Frustrating spins 1/2 on a 13-site fragment of the face-centred cubic lattice

All 13 sites have spin s = 1/2. H = Σ J Sᵢ·Sⱼ over 18 bonds:
J = 1 on 1–4, 2–4, 3–6, 4–7, 4–8, 5–9, 6–7, 7–10, 8–9, 8–13, 10–11, 12–13
J = x on 3–7, 5–8, 6–10, 7–11, 8–12, 9–13
As x rises from 0, bound the first point x* at which the ground state's total spin changes.

Bounds are rounded outwards (lower ones down, upper ones up), and the intercepts and slopes of the states' lines are rounded up. Percentages come from the printed bounds.

Write H = A + xB. For x ≤ 0, Lieb–Mattis applies to the sublattices {1,2,3,5,7,8,11,12} and {4,6,9,10,13}, of spins 8×1/2 = 4 and 5×1/2 = 5/2, so S = 3/2. Let E be the lowest energy with S = 3/2, and F that of the other 6 sectors. Certified diagonalization (0.2 s) gives, at x = 0:
S | multiplets | energy ≥ | slope ⟨B⟩ ≤
1/2 | 429 | −4.976 | 1.126
3/2 | 572 | −5.187 | 1.063
5/2 | 429 | −4.080 | 1.199
7/2 | 208 | −2.930 | 1.231
9/2 | 65 | −1.580 | 0.913
The 2 sectors left out have energy ≥ 0.249.

Split B into solvable pieces, with S(…) summing spins:
  S₇·S(3,11) ≥ −(1/2)×(1 + 1) = −1; likewise S₈·S(5,12)
  S₆·S₁₀ ≥ −(1/2)×(1/2 + 1) = −0.75; likewise S₉·S₁₃
So B ≥ −2×1 − 2×0.75 = −3.5. By Weyl, F ≥ −4.976 − 3.5x while E's state at x = 0 gives E ≤ −5.186 + 1.063x, so x* ≥ 0.21/4.563 ≥ 0.0460.

E and F are concave, so they lie above their chords and below their states' lines ⟨A⟩ + x⟨B⟩. The spin holds while one of E's lines is under F's chords, and has changed once one of F's lines is under E's chords. A coarse scan first finds the spin changed at x = 1, so start there.
x = 1: E ≥ −5.05 with line −2.224 − 2.825x, and F ≥ −5.194 (S = 1/2) with line −2.352 − 2.841x.
  −5.186 + 1.063x minus F's chord is −0.21 at 0 and 1.071 at 1, so x* ≥ 1×0.21/1.281 ≥ 0.16.
  −2.352 − 2.841x minus E's chord is 2.835 at 0 and −0.143 at 1, so x* ≤ 1×2.835/2.978 ≤ 0.96.
x = 0.5: E ≥ −4.761 with line −5.04 + 0.56x, and F ≥ −4.487 (S = 1/2) with line −4.878 + 0.785x.
  [0, 0.5] is safe: at worst, where two of E's lines meet at 0.146/0.503, −4.877 < −4.693.
  −5.04 + 0.56x minus F's chord is −0.273 at 0.5 and 0.714 at 1, so x* ≥ 0.5 + 0.5×0.273/0.987 ≥ 0.63.
  −2.352 − 2.841x minus E's chord is 0.9885 at 0.5 and −0.143 at 1, so x* ≤ 0.5 + 0.5×0.9885/1.1315 ≤ 0.94.
x = 0.8: E ≥ −4.677 with line −4.642 − 0.043x, and F ≥ −4.685 (S = 1/2) with line −3.675 − 1.261x.
  −4.642 − 0.043x minus F's chord is −0.1765 at 0.5 and 0.0086 at 0.8, so x* ≥ 0.5 + 0.3×0.1765/0.1851 ≥ 0.7860.
  −3.675 − 1.261x minus E's chord is 0.4555 at 0.5 and −0.0068 at 0.8, so x* ≤ 0.5 + 0.3×0.4555/0.4623 ≤ 0.7956.
x = 0.79: E ≥ −4.6767 with line −4.6608 − 0.02x, and F ≥ −4.6723 (S = 1/2) with line −3.6945 − 1.2376x.
  [0.5, 0.79] is safe: at worst, at 0.79, −4.676 < −4.673.
  −4.6608 − 0.02x minus F's chord is −0.0043 at 0.79 and 0.0082 at 0.8, so x* ≥ 0.79 + 0.01×0.0043/0.0125 ≥ 0.7934.
  −3.6945 − 1.2376x minus E's chord is 0.004496 at 0.79 and −0.00758 at 0.8, so x* ≤ 0.79 + 0.01×0.004496/0.012076 ≤ 0.7938.

So 0.7934 ≤ x* ≤ 0.7938. The width is 0.050% of the lower end, and Weyl's bound reached 5.8% of that end. To first order in x, S = 9/2 would cross at (−1.58 + 5.187)/(1.063 − 0.913) ≈ 24.0. Classical spins start to cant near 0.293. Further diagonalization finds a ground state with S = 1/2 at x = 0.796, 1, 1.5, 2, 3, 5 and 10.